Sums of squares for a spin-½ chain with XXZ, ZXX and YIY terms

Each site n ∈ ℤ has a spin ½, with Pauli matrices Xₙ, Yₙ, Zₙ, and

H = Σₙ [XₙXₙ₊₁Zₙ₊₂ + ZₙXₙ₊₁Xₙ₊₂ + 0.5 YₙYₙ₊₂].

Bound the ground-state energy per site, e, by writing H as a constant plus squares.

Bounds are rounded outwards (lower ones down, upper ones up), but values after ≈ are rounded to the nearest. Gaps come from the printed numbers, unless stated otherwise.

Term by term, e ≥ −2.5. Anticommuting terms do better, with a term shared among its translates where that helps: ((1/3)X₁X₂Z₃ + (1/3)X₂X₃Z₄ + (1/3)X₃X₄Z₅)² = 1/3 and (0.5Z₁X₂X₃ + 0.5Z₂X₃X₄ + 0.5Y₃Y₅)² = 0.75, so e ≥ −√(1/3) − √0.75 ≥ −1.444.

A square A†A has a nonnegative mean, and a Pauli string's lies in [−1, 1]. Write ≃ for equality once summed over translates.
A = 3 + 4Y₁Y₃ + 6X₁X₂Z₃ + 2X₂X₃Z₄ has A†A = 65 + 24Y₁Y₃ + 36X₁X₂Z₃ + 48Z₁X₂X₃ + 12X₂X₃Z₄ ≃ 65 + 24Y₁Y₃ + 48X₁X₂Z₃ + 48Z₁X₂X₃.
The summand of H is then ≃ (1/48) A†A − 65/48, so e ≥ −65/48 ≈ −1.3542.

A better choice:
B = 12 + 6Y₁Y₃ + 5X₁X₂Z₃ + 9Z₁X₂X₃ + X₂X₃Z₄ + 5Z₂X₃X₄ + 4Z₃X₄X₅ has B†B = 328 + 234Y₁Y₃ + 10Y₂Y₄ + 18Z₁Z₄ + 228X₁X₂Z₃ + 276Z₁X₂X₃ + 24X₂X₃Z₄ + 120Z₂X₃X₄ + 96Z₃X₄X₅ + 50X₁Y₂Y₃X₄ + 8X₂Y₃Y₄X₅ + 40X₁X₂X₄X₅ ≃ 328 + 244Y₁Y₃ + 18Z₁Z₄ + 252X₁X₂Z₃ + 492Z₁X₂X₃ + 58X₁Y₂Y₃X₄ + 40X₁X₂X₄X₅.
C = 9 + 4Y₁Y₃ + 10X₁X₂Z₃ + 7X₂X₃Z₄ − 3Z₂X₃X₄ + 6X₃X₄Z₅ − 4Z₃X₄X₅ has C†C = 307 + 72Y₁Y₃ − 42Y₂Y₄ − 48Y₃Y₅ − 36Z₂Z₅ + 180X₁X₂Z₃ + 80Z₁X₂X₃ + 126X₂X₃Z₄ − 54Z₂X₃X₄ + 108X₃X₄Z₅ − 72Z₃X₄X₅ − 60X₁Y₂Y₃X₄ − 56X₂Y₃Y₄X₅ − 80X₁X₂X₄X₅ ≃ 307 − 18Y₁Y₃ − 36Z₁Z₄ + 414X₁X₂Z₃ − 46Z₁X₂X₃ − 116X₁Y₂Y₃X₄ − 80X₁X₂X₄X₅.
The summand of H is then ≃ (1/469) B†B + (1/938) C†C − 963/938 − (1/938) Y₁Y₃ + (10/469) X₁X₂Z₃, so e ≥ −963/938 − 1/938 − 10/469 = −492/469 ≈ −1.0490.

Matrix-product states of bond dimension χ give e ≤ −0.852 (χ = 2), −0.893 (χ = 4), −0.903 (χ = 8), −0.907 (χ = 16) and −0.908 (χ = 32). From its unrounded means, the best has ⟨B†B⟩ = 31.3 and ⟨C†C⟩ = 58. With their weights these contribute 0.067 + 0.062 = 0.129 to its excess of about 0.141 over −492/469, and the leftover strings the rest. The best product state found has −0.770, which puts the correlation energy at about 0.138. Gaps to −0.908 below are fractions of that.

A semidefinite program finds the best squares built from all strings, of limited length, in a window of sites, with leftover terms of H bounded by their size:

most factors | most sites spanned | window | strings | e ≥ | gap | time
1 | 1 | 4 | 13 | −2.5 | 12× | 0.01 s
1 | 1 | 12 | 37 | −2.5 | 12× | 0.01 s
2 | 2 | 4 | 40 | −1.768 | 623% | 0.02 s
2 | 2 | 10 | 112 | −1.560 | 472% | 0.04 s
2 | 3 | 6 | 100 | −1.110 | 146% | 0.04 s
3 | 3 | 4 | 112 | −1.187 | 202% | 0.03 s
3 | 3 | 6 | 208 | −1.036 | 93% | 0.06 s
2 | 3 | 10 | 184 | −1.108 | 145% | 0.07 s
3 | 3 | 8 | 304 | −1.010 | 74% | 0.1 s
3 | 3 | 12 | 496 | −1.005 | 70% | 0.3 s
3 | 4 | 6 | 397 | −1.036 | 93% | 0.1 s
4 | 4 | 6 | 640 | −1.036 | 93% | 0.3 s
4 | 4 | 8 | 1024 | −0.967 | 43% | 2 s

So −0.967 ≤ e ≤ −0.908. The lower bound comes from the row (4, 4, 8), by a separate certificate that is not printed. The row (3, 3, 12) falls from −1.005 to −1.013 when the squares may not use Zₙ anywhere, −1.011 without XₙXₙ₊₁, −1.010 without XₙYₙ₊₁Zₙ₊₂, −1.010 without ZₙYₙ₊₁Xₙ₊₂, −1.007 without Xₙ, −1.007 without ZₙXₙ₊₁ and −1.007 without XₙZₙ₊₁. Dropping ZₙXₙ₊₂ alone widens its unrounded gap by under 2%. Other strings, which it uses no more than these, were not tested.

uncertified mean | best row's optimum | trial state
XₙXₙ₊₁Zₙ₊₂ | −0.515 | −0.483
ZₙXₙ₊₁Xₙ₊₂ | −0.515 | −0.483
YₙYₙ₊₂ | 0.125 | 0.115
ZₙZₙ₊₃ | 0.351 | 0.293
XₙYₙ₊₁Yₙ₊₂Xₙ₊₃ | 0.351 | 0.295
XₙXₙ₊₁Xₙ₊₃Xₙ₊₄ | 0.354 | 0.303